Young-diagram inequalities for the SU(4) chain of linked three-pointed stars

For each n ∈ ℤ, the sites aₙ, bₙ, cₙ and dₙ have four states (colours), P swaps two sites, and

H = Σₙ [P(aₙ, bₙ) + P(bₙ, cₙ) + P(bₙ, dₙ) + P(dₙ, aₙ₊₁)].

Bound the ground-state energy per cell, e, in exact rationals.

Bounds and percentage ranges are rounded outwards (lower ends down, upper ends up), but values after ≈ are rounded to the nearest. The gap and percentages come from the printed bounds.

Averaged over n, let x = ⟨P(aₙ, bₙ) + P(bₙ, dₙ)⟩/2, y = ⟨P(bₙ, cₙ)⟩ and z = ⟨P(dₙ, aₙ₊₁)⟩, so that e = 2x + y + z. A block here is two groups of sites, with one coupling inside each and one between them. The sum P(A) of all swaps in a group equals Σ(column − row) over the boxes of its Young diagram, which has at most four rows and is written by row lengths. The swaps across are P(A; B) = P(A ∪ B) − P(A) − P(B), and α⊗β → γ gives the diagrams of A, B and A ∪ B. A block's lowest level, averaged over its images under the lattice's symmetries, is a linear inequality on the means, and a linear program combines these.

Single bonds give x ≥ −1, y ≥ −1 and z ≥ −1, so e ≥ −2 − 1 − 1 = −4. Such blocks of three, four, five or six gain nothing in x, y and z alone.

Bring in the uncoupled p = ⟨P(bₙ, aₙ₊₁) + P(dₙ, bₙ₊₁)⟩/2, which must cancel in the end:
- P(d₁, a₂, c₂, d₂, a₃; b₂) is least for [221]⊗[1] → [2211], at −5 + 2 = −3, tied with [311]⊗[1] → [3111], so 2x + y + 2p ≥ −3.
- 2P(d₁, b₂; a₂) − P(d₁, b₂) is least for [11]⊗[1] → [111], at 2(−3 + 1) − (−1) = −3, tied with [2]⊗[1] → [21], so 2x + 2z − p ≥ −3.
Then e = (1/2)x + (1/4)(2x + y + 2p) + (1/2)(2x + 2z − p) + (3/4)y ≥ −1/2 − 3/4 − 3/2 − 3/4 = −7/2 = −3.5. An optimal point is x = −1, y = −1, z = −1/2, p = 0.

Bring in the uncoupled q = ⟨P(aₙ, cₙ) + P(cₙ, dₙ)⟩/2 and r = ⟨P(aₙ, dₙ)⟩, which must cancel in the end:
- 2P(a₁, c₁, a₂; b₁, d₁) − P(b₁, d₁) is least for [111]⊗[2] → [2111], at 2(−5 + 3 − 1) − 1 = −7, tied with [21]⊗[11] → [2111] and [21]⊗[2] → [221], so x + 2y + 2z + 2p + 2q + 2r ≥ −7.
- 3P(a₁, c₁, d₁; b₁) − P(a₁, c₁, d₁) is least for [111]⊗[1] → [1111], at 3(−6 + 3) − (−3) = −6, tied with [21]⊗[1] → [211] and [3]⊗[1] → [31], so 6x + 3y − 2q − r ≥ −6.
- 2P(a₁, d₁; b₁) − P(a₁, d₁) is least for [11]⊗[1] → [111], at 2(−3 + 1) − (−1) = −3, tied with [2]⊗[1] → [21], so 4x − r ≥ −3.
Then e = (1/12)(x + 2y + 2z + 2p + 2q + 2r) + (1/8)(2x + y + 2p) + (1/12)(6x + 3y − 2q − r) + (5/12)(2x + 2z − p) + (1/12)(4x − r) + (11/24)y ≥ −7/12 − 3/8 − 1/2 − 5/4 − 1/4 − 11/24 = −41/12 ≈ −3.4167. An optimal point is x = −5/6, y = −1, z = −3/4, p = −1/6, q = −5/6, r = −1/3.

All two-group blocks of up to six among seven consecutive sites (ordered a₁, b₁, c₁, d₁, a₂, …), with 16 unknowns, give e ≥ −17/5 = −3.4 from 8 inequalities, a separate certificate that is not printed. The uncoupled p, q and r were picked with hindsight, by trying subsets of the means in this program's certificate.

From above, take products of antisymmetrized blocks. A swap is −1 inside one, and between blocks its mean is the chance of equal colours. Periods of 1, 2 and 3 cells were searched.
- Single sites, repeated every cell: give colour 1 to a₁, c₁, colour 2 to b₁ and colour 3 to d₁. Then x = 0, y = 0 and z = 0, so e ≤ 0.
- Pairs, repeated every cell: antisymmetrize b₁c₁ in colours {1, 2} and d₁a₂ in colours {3, 4}. Then x = 0, y = −1 and z = −1, so e ≤ −2.
- Up to four sites, repeated every cell: antisymmetrize a₁b₁c₁d₁ in a singlet. Then x = −1, y = −1 and z = 1/4, so e ≤ −11/4 = −2.75.

Numerically, weighted clusters of 8 sites certify e ≥ −3.296 (0.5 s for the best cluster tried), and a matrix-product state of bond dimension 32 certifies e ≤ −3.194 (3 s). The gap between the rational bounds −17/5 (from all two-group blocks) and −11/4 is 0.650, about 15% of the best upper bound's depth below the infinite-temperature energy of 1. By the numerical bounds, the rational lower bound's own error is 16 to 32% of that gap.

The matrix-product state has x = −0.815, y = −0.968, z = −0.597, p = 0.078, q = −0.713 and r = −0.451 (uncertified). Its excess over −41/12, which includes its own error, is the sum of each inequality's slack times its multiplier:

inequality | slack | multiplier | product
x + 2y + 2z + 2p + 2q + 2r ≥ −7 | 0.883 | 1/12 | 0.074
2x + y + 2p ≥ −3 | 0.558 | 1/8 | 0.070
6x + 3y − 2q − r ≥ −6 | 0.083 | 1/12 | 0.007
2x + 2z − p ≥ −3 | 0.098 | 5/12 | 0.041
4x − r ≥ −3 | 0.191 | 1/12 | 0.016
y ≥ −1 | 0.032 | 11/24 | 0.015

These products, from the rounded means, add up to 0.223.